Temple's bound with a proved gap for a 15-site piece of the square lattice in the Hubbard model

The sites, with one orbital each, lie on a square grid:

     1   2   3
 4   5   6   7   8
 9  10      11  12
    13  14  15

The 19 nearest-neighbour bonds are 1–2–3, 4–5–6–7–8, 9–10, 11–12, 13–14–15, 1–5, 2–6, 3–7, 4–9, 5–10, 7–11, 8–12, 10–13 and 11–15. The Hamiltonian is H = −Σ tᵢⱼhᵢⱼ + U Σ nᵢ↑nᵢ↓, where hᵢⱼ = Σσ (c†ᵢσ cⱼσ + h.c.) hops along a bond. The hopping tᵢⱼ is 0.3 on 4–9 and 8–12, and 1 on the other bonds, with U = 3.

With four electrons and total spin 0, this finite lattice model has 4,200 multiplets, with energies E₀ ≤ E₁ ≤ …. We bound E₀ from both sides, using only products of the Hamiltonian with vectors.

Bounds are rounded outwards: lower ones (including Temple's ρ) down, and upper ones (the mean energies) up. Differences and percentages come from the printed numbers.

Temple's inequality says that a state with mean energy m and variance σ² gives E₀ ≥ m − σ²/(ρ − m), provided that m < ρ ≤ E₁. It follows from ⟨(H − E₀)(H − ρ)⟩ ≥ 0. A Ritz value for E₁ is an upper bound, so it can't serve as ρ. But the repulsion is positive, so no level Eⱼ falls as U grows, and at U = 0 all are known. The one-electron levels are ±2.7237, ±2.0559, ±1.8292, ±1.0685, ±0.9153, ±0.4288, ±0.1594 and 0. Listing their occupations from the lowest up, the free singlets begin:

level | occupations | energy
E₀ | 22 | −9.5592
E₁ | 211 | −9.3325
E₂ | 202 | −9.1058
E₃ | 121 | −8.6647
E₄ | 2101 | −8.5718
E₅ | 112 | −8.4380

The free E₁ gives ρ = −9.333, but at U = 3 the best trial state has m = −8.809581, which is above it. So start from E₃ ≥ −8.665 and raise U in steps, with the start and the steps planned from the numerical low spectrum up to the final U. Eⱼ ≥ x means that at most j levels lie below x, so finding i of them in a window under x leaves at most j − i below the window, there and at all larger U. Residuals verify each value to 10⁻⁴ (0.03 s in all, without the planning).

U | known | eigenvalues found below that | conclusion
1.75 | E₃ ≥ −8.665 | −8.6752 | E₂ ≥ −8.676
3 | E₂ ≥ −8.676 | −8.7001 | E₁ ≥ −8.701

So ρ = −8.701 is valid at U = 3, whereas such a chain from E₂ is estimated to end near −9.11. The trial states are Lanczos vectors grown from the free ground singlet, which has Σ⟨nᵢ↑nᵢ↓⟩ = 2×0.0136 + 0.0174 + 2×0.0059 + 2×0.1032 + 0.0336 + 2×0.0038 + 2×0.0446 + 2×0.0026 + 0.00005 ≈ 0.3985, and so m ≈ −9.5592 + 3×0.3985. The tridiagonal matrix begins with −8.36, −0.67, 0.14, 4.39, 0.74 on its diagonal and 1.66, 3.06, 5.68, 5.35 beside it. Lehmann's bound is Temple's for the vector of the same Krylov space that makes it highest. Widths are shares of the 0.447 that m gains in all.

Lanczos steps | m ≥ E₀ | σ² | ρ − m | Temple | width | Lehmann | width
0 | −8.363 | 2.75 | −0.338 | no bound | – | no bound | –
1 | −8.706088 | 0.3825 | 0.005088 | −83.9 | 16822% | −83.0 | 16621%
2 | −8.7549 | 0.200 | 0.0539 | −12.5 | 838% | −11.37 | 585%
3 | −8.7767 | 0.0683 | 0.0757 | −9.68 | 202% | −9.39 | 137%
4 | −8.787 | 0.0414 | 0.086 | −9.27 | 108% | −9.05 | 59%
6 | −8.797 | 0.0194 | 0.096 | −9.00 | 45% | −8.872 | 17%
8 | −8.8041 | 0.00962 | 0.1031 | −8.898 | 21% | −8.834 | 6.7%
10 | −8.807 | 0.00538 | 0.106 | −8.858 | 11% | −8.822 | 3.4%
12 | −8.8087 | 0.00210 | 0.1077 | −8.829 | 4.5% | −8.8146 | 1.3%
15 | −8.8094 | 0.000461 | 0.1084 | −8.8137 | 0.96% | −8.8110 | 0.36%
20 | −8.809581 | 0.000012 | 0.108581 | −8.80970 | 0.027% | −8.809642 | 0.014%

Taking E₀ ≈ −8.809581, after eight steps the upper bound is off by 0.0055 and Temple's by 0.088. The inequality allows the admixed states to sit at ρ, 0.109 above E₀, while their typical excitation energy σ²/(m − E₀) is 0.00962/0.0055 ≈ 1.7. Temple's last bound is −8.80970, and Lehmann's best gives −8.809642 ≤ E₀ ≤ −8.809581. This singlet is nondegenerate, with the next at least 0.108581 higher.